The first gap of a non-separable two-dimensional optical lattice, without searching the zone

An atom in the infinite continuum has H = −(∂x² + ∂y²) + V, of period 2π in each coordinate, with

V = −3 C₁ − 2.5 C₂ − 0.4 C₃ + C₄ − 0.5 C₅
C₁ = cos x
C₂ = cos y
C₃ = cos 2x
C₄ = cos x cos y
C₅ = cos 2y

All quantities are dimensionless, and Eₙ(k) is the nth Bloch level. Bound Δ = min E₂(k) − max E₁(k).

Bounds are rounded outwards (lower ones down, upper ones up). Percentages and bounds on Δ come from the printed numbers.

First compare with separable potentials. For factors in [−1, 1], a product falls short of 1 by at most the sum of their shortfalls, and is at most the mean of their squares. Both bounds are exact at the origin:

−1 + cos x + cos y ≤ C₄ ≤ 1/2 + (1/4) cos 2x + (1/4) cos 2y
V ≥ V₋ = −1 − 2 cos x − 0.4 cos 2x − 1.5 cos y − 0.5 cos 2y
V ≤ V₊ = 0.5 − 3 cos x − 0.15 cos 2x − 2.5 cos y − 0.25 cos 2y

Their bands are sums of one-dimensional bands, whose edges are periodic or antiperiodic levels. Leaving out the constants:

axis | V₋: band 1 starts above | V₋: band 2 starts above | V₊: band 1 ends below
x | −1.214 | 0.718 | −1.903
y | −0.866 | 0.777 | −1.545

So E₁ ≤ 0.5 − 1.903 − 1.545 = −2.948 and, exciting along y, E₂ ≥ −1 − 1.214 + 0.777 = −1.437. That proves Δ ≥ 1.511.

Next put walls at x, y = ±π. Every Bloch state is allowed by free (Neumann) walls, and every state within hard (Dirichlet) walls obeys any Bloch condition. So at all k, E₂ is at least the second free level N₂, and E₁ at most the first hard level D₁. The box's states separate by parity. Term by term V ≥ −(3×1 + 2.5×1 + 0.4×1 + 1×1 + 0.5×1) = −7.4, and subdividing the cell proves V ≥ v = −5.41.

The factor cosⁿ(x/2) vanishes on the walls, and has ⟨−∂x²⟩ = n²/(8n − 4) and ⟨cos hx⟩ = n!²/[(n − h)!(n + h)!]. The product with n = 4 and 4 has kinetic energy 4/7 + 4/7, and ⟨C₁⟩ = 4/5, ⟨C₂⟩ = 4/5, ⟨C₃⟩ = 2/5, ⟨C₄⟩ = 16/25 and ⟨C₅⟩ = 2/5. So D₁ ≤ −2.977, which with the bound from V₋ gives Δ ≥ 1.54.

N₂ is the least of the second all-even free level and the other parities' lowest ones.

In large bases of sines and cosines, Ritz's method and a Schur complement, with V ≥ −5.41 on the omitted functions, give:

walls | first function | its energy | lowest level | second level
free | 1 | 0 | [−3.031, −3.030] | [−0.500, −0.499]
free | sin(y/2) | 1.5 | [−1.23884, −1.23883] | –
free | sin(x/2) | 1.75 | [−0.976, −0.975] | –
free | sin(x/2) sin(y/2) | 3.5 | [1.145, 1.146] | –
hard | cos(x/2) cos(y/2) | −2 | [−3.02205, −3.02204] | –

So N₂ ≥ −1.23884, from the sin(y/2) level, D₁ ≤ −3.02204, and Δ ≥ 1.78320. Conversely, E₂ ≤ −1.23883 at k = (0, 1/2) and E₁ ≥ −3.02205 at (1/2, 1/2), so Δ ≤ 1.78322. Reflected in the walls, a box's states are Bloch states, and here the walls lose nothing within the precision. Smaller bases, with at least one function for each level, fall short of that upper bound on Δ as follows.

kinetic energy up to | free functions | N₂ ≥ | D₁ ≤ | Δ ≥ | relative shortfall | time
1 | 6 | −5.17 | −1.99 | −3.18 | 278% | 17 ms
2.5 | 13 | −3.34 | −2.86 | −0.48 | 127% | 34 ms
5 | 22 | −1.48 | −2.93 | 1.45 | 19% | 22 ms
10 | 39 | −1.246 | −3.018 | 1.772 | 0.63% | 35 ms
20 | 71 | −1.23886 | −3.02196 | 1.78310 | 0.0067% | 32 ms

Moving one pair of walls to 0 and 2π gives N₂ ≥ −3.028 and D₁ ≤ −0.972 for x; N₂ ≥ −3.025 and D₁ ≤ −1.237 for y. Each of these fails to separate the bands.